Handy–Bessis bounds for the well x⁴ − x³

A particle on the whole line has H = p² + V, with V = x⁴ − x³ and ħ = 2m = 1. Bound the lowest level, E₀.

Bounds, including derived ones, are rounded outwards (lower ones down, upper ones up). Widths come from the printed numbers.

The lowest state has no node, so μₜ = ∫xᵗψ dx are the moments of a positive measure. For a test function h, (H − E)h = R with
  R = −h″ + (x⁴ − x³ − E)h.
At E = E₀, ∫Rψ dx = 0. Taking h = xᵗ gives
  μₜ₊₄ − μₜ₊₃ − Eμₜ − t(t − 1)μₜ₋₂ = 0
With μ₀ = 1, in terms of E, μ₁, μ₂ and μ₃,
  μ₄ = E + μ₃
  μ₅ = E + Eμ₁ + μ₃
  μ₆ = 2 + E + Eμ₁ + Eμ₂ + μ₃
  μ₇ = 2 + E + 6μ₁ + Eμ₁ + Eμ₂ + μ₃ + Eμ₃

Their Hankel matrix must be positive. For instance,
  μ₂μ₄ − μ₃² = Eμ₂ + μ₂μ₃ − μ₃² ≥ 0
  μ₄μ₆ − μ₅² = 2E − E²μ₁ + E²μ₂ + 2μ₃ − E²μ₁² − Eμ₁μ₃ + Eμ₂μ₃ ≥ 0
Where that fails, some h has R > 0, which the integral above forbids at E₀. At E = 0.6,
  h = x⁴ − x³ − 8x² + 4x + 20
  h″ = 12x² − 6x − 16
  R = x⁸ − 2x⁷ − 7x⁶ + 12x⁵ + 15.4x⁴ − 19.4x³ − 7.2x² + 3.6x + 4
R is positive, with minimum 0.20 at x ≈ 0.913. As h > 0 too, the local energy E + R/h exceeds E, and E₀ > 0.6 (Barta).
At E = 1.2,
  h = x⁶ − 2x⁵ − 15x⁴ + 20x³ + 90x² − 50x − 160
  h″ = 30x⁴ − 40x³ − 180x² + 120x + 180
  R = x¹⁰ − 3x⁹ − 13x⁸ + 35x⁷ + 68.8x⁶ − 137.6x⁵ − 122x⁴ + 176x³ + 72x² − 60x + 12
R is positive, with minimum 3.7 at x ≈ 0.253. Here h changes sign at x ≈ −1.49 and 1.82. Kept only where h < 0, so that hR < 0, the test function is a trial state of energy below E, so E₀ < 1.2.
The table has the best bounds found as more moments are used, each with an exactly checked h. Diagonalization guides the search for E. The interval's width is relative to the first excitation energy, E₁ − E₀ ≈ 2.54.

moments up to | matrix size | E₀ | width | seconds
x⁴ | 3 | ≥ −0.2 | — | 0.02
x⁶ | 4 | ≥ −0.2 | — | 0.02
x⁸ | 5 | ≥ 0.71 | — | 0.02
x¹⁰ | 6 | [0.72, 1.08] | 0.14 | 0.03
x¹² | 7 | [0.73, 1.02] | 0.11 | 0.04
x¹⁴ | 8 | [0.873, 1.02] | 0.058 | 0.04
x¹⁶ | 9 | [0.873, 0.911] | 0.015 | 0.05
x²⁰ | 11 | [0.9034, 0.9084] | 0.0020 | 0.07
x²⁴ | 13 | [0.90520, 0.9061] | 3.5×10⁻⁴ | 0.1
x²⁸ | 15 | [0.905305, 0.905369] | 2.5×10⁻⁵ | 0.2
x³² | 17 | [0.905329, 0.9053442] | 6.0×10⁻⁶ | 0.2
x⁴⁰ | 21 | [0.90534117, 0.90534140] | 9.1×10⁻⁸ | 0.4

Any positive factor may multiply both the measure and the test function, which changes the recursion. With moments up to x¹², and factors scaled to the diagonalized state's size:

factor | E₀ | width
exp(−0.2x²) | [0.79, 0.941] | 0.059
exp(−0.5x²) | [0.891, 0.931] | 0.016
exp(−1.4x²) | [0.899, 0.97] | 0.028

With the factor exp(−0.5x²),
  R = −h″ + 2xh′ + (x⁴ − x³ − x² + 1 − E)h
  μₜ₊₄ − μₜ₊₃ − μₜ₊₂ + [(2t + 1) − E]μₜ − t(t − 1)μₜ₋₂ = 0
At E = 0.82,
  h = x⁶ − 3x⁵ − 6x⁴ + 10x³ + 8x² + 30x + 95
  h′ = 6x⁵ − 15x⁴ − 24x³ + 30x² + 16x + 30
  h″ = 30x⁴ − 60x³ − 72x² + 60x + 16
  R = x¹⁰ − 4x⁹ − 4x⁸ + 19x⁷ + 16.18x⁶ − 18.54x⁵ − 22.08x⁴ − 3.2x³ + 10.44x² + 5.4x + 1.1
R is positive, with minimum 0.38 at x ≈ −0.285. Also h > 0, so E₀ > 0.82.
At E = 0.94,
  h = x⁸ − 5x⁷ − 10x⁶ + 60x⁵ + 90x⁴ − 129x³ − 43x² − 350x − 1220
  h′ = 8x⁷ − 35x⁶ − 60x⁵ + 300x⁴ + 360x³ − 387x² − 86x − 350
  h″ = 56x⁶ − 210x⁵ − 300x⁴ + 1200x³ + 1080x² − 774x − 86
  R = x¹² − 6x¹¹ − 6x¹⁰ + 75x⁹ + 56.06x⁸ − 349.3x⁷ − 180.6x⁶ + 635.6x⁵ + 198.4x⁴ − 411.74x³ − 34.58x² + 53x + 12.8
R is positive, with minimum 1.2 at x ≈ 0.646. Here h changes sign at x ≈ −1.89 and 2.26, so E₀ < 0.94.

moments up to | E₀ with this factor | width | seconds
x⁴ | ≥ −0.1 | — | 0.01
x⁶ | [0.53, 1.5] | 0.38 | 0.02
x⁸ | [0.55, 1.12] | 0.22 | 0.02
x¹⁰ | [0.84, 1.03] | 0.075 | 0.02
x¹² | [0.891, 0.931] | 0.016 | 0.03
x¹⁴ | [0.892, 0.912] | 0.0079 | 0.03
x¹⁶ | [0.9033, 0.9081] | 0.0019 | 0.04
x²⁰ | [0.90501, 0.90552] | 2.0×10⁻⁴ | 0.06
x²⁴ | [0.905333, 0.905358] | 9.8×10⁻⁶ | 0.09
x²⁸ | [0.9053397, 0.9053434] | 1.5×10⁻⁶ | 0.1
x³² | [0.90534107, 0.90534132] | 9.8×10⁻⁸ | 0.2

Together, these bounds put E₀ in [0.90534117, 0.90534132].

Perturbation theory about the oscillator x², whose lowest state is exp(−0.5x²), multiplies that state by 1 + h₁ + h₂ + …, with
  h₁ = (12x − 3x² + 4x³ − 3x⁴)/24
  h₂ = (−5760x + 3960x² − 2040x³ + 1335x⁴ − 768x⁵ + 290x⁶ − 120x⁷ + 45x⁸)/5760
Its partial sums, of the terms as rounded, compare with the best bounds on E₀ as follows.

order | energy term | sum | (sum − nearer bound)/(E₁ − E₀)
0 and 1 | 1.25 | 1.250 | 0.14
2 | −1.375 | −0.125 | −0.41
3 | 421/64 ≈ 6.578 | 6.453 | 2.2
4 | −46853/1024 ≈ −45.755 | −39.302 | −16

Let E* be the lowest level for V = x⁴ − 0.5x³. With test functions exp(−0.5x²) h,
  R = −h″ + 2xh′ + (x⁴ − 0.5x³ − x² + 1 − E)h
  μₜ₊₄ − 0.5μₜ₊₃ − μₜ₊₂ + [(2t + 1) − E]μₜ − t(t − 1)μₜ₋₂ = 0
  μ₄ = −1 + E + μ₂ + 0.5μ₃
  μ₅ = −0.5 + 0.5E − 3μ₁ + Eμ₁ + 0.5μ₂ + 1.25μ₃
  μ₆ = 0.75 + 1.25E − 1.5μ₁ + 0.5Eμ₁ − 3.75μ₂ + Eμ₂ + 1.125μ₃
At E = 0.99,
  h = x⁶ − 1.2x⁵ − 6x⁴ + 3x³ + 9x + 66.5
  h′ = 6x⁵ − 6x⁴ − 24x³ + 9x² + 9
  h″ = 30x⁴ − 24x³ − 72x² + 18x
  R = x¹⁰ − 1.7x⁹ − 6.4x⁸ + 7.2x⁷ + 16.51x⁶ − 6.012x⁵ − 16.06x⁴ − 0.22x³ + 5.5x² + 0.09x + 0.665
R is positive, with minimum 0.098 at x ≈ 0.882. Also h > 0, so E* > 0.99.
At E = 1.2,
  h = x⁴ − 0.3x³ + x² − 2.3x − 12
  h′ = 4x³ − 0.9x² + 2x − 2.3
  h″ = 12x² − 1.8x + 2
  R = x⁸ − 0.8x⁷ + 0.15x⁶ − 2.5x⁵ − 4.05x⁴ + 6.56x³ + 3.8x² − 2.34x + 0.4
R is positive, with minimum 0.13 at x ≈ 0.214. Here h changes sign at x ≈ −1.51 and 1.97, so E* < 1.2.
Moments up to x³² put E* in [1.02534891, 1.02534904], and E* − E₀ in [0.12000759, 0.12000787].